Ground-state bootstrap of a chain of quartic oscillators

On the whole of ℝ⁴, with ħ = 1, H = ½(p_x² + p_y² + p_z² + p_w²) + V and
  V = 0.25(x⁴ + y⁴ + z⁴ + w⁴) + 0.25[(x − y)⁴ + (y − z)⁴] + 0.1(z − w)⁴ − x².
Bound the ground energy E₀ on both sides.

Bounds, including derived ones, are rounded outwards (lower ones down, upper ones up). Widths, growth factors and percentages come from the printed numbers.

Expanded, V = 0.5x⁴ − x³y + 1.5x²y² − xy³ + 0.75y⁴ − y³z + 1.5y²z² − yz³ + 0.6z⁴ − 0.4z³w + 0.6z²w² − 0.4zw³ + 0.35w⁴ − x². The ground state is invariant under (x, y, z, w) → (−x, −y, −z, −w). The partial derivatives of V are
  V_x = 2x³ − 3x²y + 3xy² − y³ − 2x
  V_y = −x³ + 3x²y − 3xy² + 3y³ − 3y²z + 3yz² − z³
  V_z = −y³ + 3y²z − 3yz² + 2.4z³ − 1.2z²w + 1.2zw² − 0.4w³
  V_w = −0.4z³ + 1.2z²w − 1.2zw² + 1.4w³
Stationarity, ⟨[H, O]⟩ = 0, gives
  O = xp_x: ⟨p_x²⟩ = 2⟨x⁴⟩ − 3⟨x³y⟩ + 3⟨x²y²⟩ − ⟨xy³⟩ − 2⟨x²⟩
  O = yp_y: ⟨p_y²⟩ = −⟨x³y⟩ + 3⟨x²y²⟩ − 3⟨xy³⟩ + 3⟨y⁴⟩ − 3⟨y³z⟩ + 3⟨y²z²⟩ − ⟨yz³⟩
  O = zp_z: ⟨p_z²⟩ = −⟨y³z⟩ + 3⟨y²z²⟩ − 3⟨yz³⟩ + 2.4⟨z⁴⟩ − 1.2⟨z³w⟩ + 1.2⟨z²w²⟩ − 0.4⟨zw³⟩
  O = wp_w: ⟨p_w²⟩ = −0.4⟨z³w⟩ + 1.2⟨z²w²⟩ − 1.2⟨zw³⟩ + 1.4⟨w⁴⟩
  O = xp_y − yp_x: −⟨x⁴⟩ + ⟨x³y⟩ − 3⟨xy²z⟩ + 3⟨xyz²⟩ − ⟨xz³⟩ + ⟨y⁴⟩ + 2⟨xy⟩ = 0
  O = xp_z − zp_x: −2⟨x³z⟩ + 3⟨x²yz⟩ − ⟨xy³⟩ − 3⟨xyz²⟩ + 2.4⟨xz³⟩ − 1.2⟨xz²w⟩ + 1.2⟨xzw²⟩ − 0.4⟨xw³⟩ + ⟨y³z⟩ + 2⟨xz⟩ = 0
So E₀ = ⟨ε⟩, with ε = 1.5x⁴ − 3x³y + 4.5x²y² − 3xy³ + 2.25y⁴ − 3y³z + 4.5y²z² − 3yz³ + 1.8z⁴ − 1.2z³w + 1.8z²w² − 1.2zw³ + 1.05w⁴ − 2x².

Every state has ⟨O†O⟩ ≥ 0, and the ground state also has ⟨O†[H, O]⟩ ≥ 0, as O cannot lower its energy. For O = ∂_x + W, with a polynomial W, these are ⟨P⟩ ≥ 0 and ⟨N⟩ ≥ 0, where
  P = xV_x + W² − W_x, N = ½V_xx − 2WV_x + 0.5|∇W|², and likewise in the other variables.

From below:
  O = ∂_x + 0.6x − 0.6y − 0.1z: P₁ = 2x⁴ − 3x³y + 3x²y² − xy³ − 1.64x² − 0.72xy − 0.12xz + 0.36y² + 0.12yz + 0.01z² − 0.6
  O = ∂_y − 0.6x + 1.7y − 0.2z: P₂ = −x³y + 3x²y² − 3xy³ + 3y⁴ − 3y³z + 3y²z² − yz³ + 0.36x² − 2.04xy + 0.24xz + 2.89y² − 0.68yz + 0.04z² − 1.7
  O = ∂_z − 0.1x − 0.2y + 1.3z − 0.2w: P₃ = −y³z + 3y²z² − 3yz³ + 2.4z⁴ − 1.2z³w + 1.2z²w² − 0.4zw³ + 0.01x² + 0.04xy − 0.26xz + 0.04xw + 0.04y² − 0.52yz + 0.08yw + 1.69z² − 0.52zw + 0.04w² − 1.3
  O = ∂_w − 0.2z + w: P₄ = −0.4z³w + 1.2z²w² − 1.2zw³ + 1.4w⁴ + 0.04z² − 0.4zw + w² − 1
  ε − 0.5P₁ − 0.5P₂ − 0.5P₃ − 0.5P₄ = 0.5x⁴ − x³y + 1.5x²y² − xy³ + 0.75y⁴ − y³z + 1.5y²z² − yz³ + 0.6z⁴ − 0.4z³w + 0.6z²w² − 0.4zw³ + 0.35w⁴ − 1.365x² + 1.36xy + 0.07xz − 0.02xw − 1.645y² + 0.54yz − 0.04yw − 0.89z² + 0.46zw − 0.52w² + 2.3
This is 0.88 plus a sum of squares, whose exact Gram matrix has size 11.
Hence E₀ ≥ 0.88.

From above:
  O = ∂_x + 1.7x − 0.2y − 0.1z: N₅ = −6.8x⁴ + 11x³y + 0.4x³z − 11.4x²y² − 0.6x²yz + 4.6xy³ + 0.6xy²z − 0.4y⁴ − 0.2y³z + 9.8x² − 3.8xy − 0.4xz + 1.5y² + 0.47
  O = ∂_y − 0.2x + 2.6y − 0.2z: N₆ = −0.4x⁴ + 6.4x³y − 0.4x³z − 16.8x²y² + 1.2x²yz + 16.8xy³ − 2.4xy²z + 1.2xyz² − 0.4xz³ − 15.6y⁴ + 16.8y³z − 16.8y²z² + 6.4yz³ − 0.4z⁴ + 1.5x² − 3xy + 4.5y² − 3yz + 1.5z² + 3.42
  O = ∂_z − 0.1x − 0.2y + 2.2z − 0.1w: N₇ = −0.2xy³ + 0.6xy²z − 0.6xyz² + 0.48xz³ − 0.24xz²w + 0.24xzw² − 0.08xw³ − 0.4y⁴ + 5.6y³z − 0.2y³w − 14.4y²z² + 0.6y²zw + 14.16yz³ − 1.08yz²w + 0.48yzw² − 0.16yw³ − 10.56z⁴ + 5.76z³w − 5.52z²w² + 2zw³ − 0.08w⁴ + 1.5y² − 3yz + 3.6z² − 1.2zw + 0.6w² + 2.45
  O = ∂_w − 0.1z + 1.8w: N₈ = −0.08z⁴ + 1.68z³w − 4.56z²w² + 4.6zw³ − 5.04w⁴ + 0.6z² − 1.2zw + 2.1w² + 1.625
  −ε − 0.25N₅ − 0.19N₆ − 0.24N₇ − 0.3N₈ = 0.276x⁴ − 0.966x³y − 0.024x³z + 1.542x²y² − 0.078x²yz − 1.294xy³ + 0.162xy²z − 0.084xyz² − 0.0392xz³ + 0.0576xz²w − 0.0576xzw² + 0.0192xw³ + 0.91y⁴ − 1.486y³z + 0.048y³w + 2.148y²z² − 0.144y²zw − 1.6144yz³ + 0.2592yz²w − 0.1152yzw² + 0.0384yw³ + 0.8344z⁴ − 0.6864z³w + 0.8928z²w² − 0.66zw³ + 0.4812w⁴ − 0.735x² + 1.52xy + 0.1xz − 1.59y² + 1.29yz − 1.329z² + 0.648zw − 0.774w² − 1.8428
This is −3.06 plus a sum of squares, whose exact Gram matrix has size 11.
Hence E₀ ≤ 3.06.

Give weight 1 to x, y, z and w and weight 2 to each momentum. Both conditions, for all O up to a total weight, and stationarity, for products of two such O, form a semidefinite program in the moments. Its least and greatest ⟨H⟩ bound E₀, and its duals are checked exactly. The width between the bounds is relative to the zero-point energy, E₀ − min V ≈ 2.75.

constraints | free moments | lower | upper | width | seconds
⟨V⟩ with position moments only | 45 | −0.8828 | none | — | 0.04
weight 2, without ⟨O†[H, O]⟩ ≥ 0 | 39 | 1.04 | none | — | 0.04
weight 2 (19 operators) | 39 | 1.04 | 2.69 | 0.60 | 0.09
weight 3 (55 operators) | 143 | 1.847 | 2.03 | 0.067 | 2

Trial states give E₀ ≤ 2.13 (Hartree product) and E₀ ≤ 1.865 (20 oscillator states a variable). The bootstrap's upper bound passes the first at weight 3.

With constraints left out at weight 3, each bound's distance from the opposite end of the best interval, [1.847, 1.865], grows by the factor in brackets:

restriction | lower | upper
no O above weight 2 mixes variables | 1.68 (×10) | 2.22 (×2.0)
no O above weight 2 mixes three variables | 1.846 (×1.1) | 2.03 (×1.0)
⟨O†O⟩ only without momenta | 0.08 (×99) | 2.57 (×4.0)

The same constraints bound other means. The further columns are uncertified.

mean of | certified at weight 3 | a loose optimum at weight 2, without ⟨O†[H, O]⟩ ≥ 0 | Hartree product state
x² | [0.59, 0.97] | 1.365 | 0.49
y² | [0.341, 0.426] | 0.47 | 0.24
z² | [0.327, 0.362] | 0.43 | 0.29
w² | [0.383, 0.407] | 0.51 | 0.38
xy | [0.19, 0.39] | 0.48 | 0.00012
zw | [0.053, 0.081] | 0.072 | 0 within 10⁻⁴
yw | [0.016, 0.057] | 0.032 | 0 within 10⁻⁴
x⁴ | [1.04, 1.79] | 1.898 | 0.59
p_x² | [0.50, 0.76] | 0.29 | 0.56

The loose optimum has ⟨x⁴⟩/⟨x²⟩² = 1.02, while the true ratio is in [1.1, 5.2]. O = x + 0.36y + 0.19z + 0.08w − 0.11x³ has zero mean, ⟨O[H, O]⟩ ≤ 0.4487 and ⟨O²⟩ ≥ 0.5996, so E₁ − E₀ ≤ 0.749 (diagonalization gives 0.521). A Gaussian with variances 0.43, 0.24, 0.28 and 0.37 gives E₀ ≤ 2.176, above the best upper bound by 11% of the zero-point energy.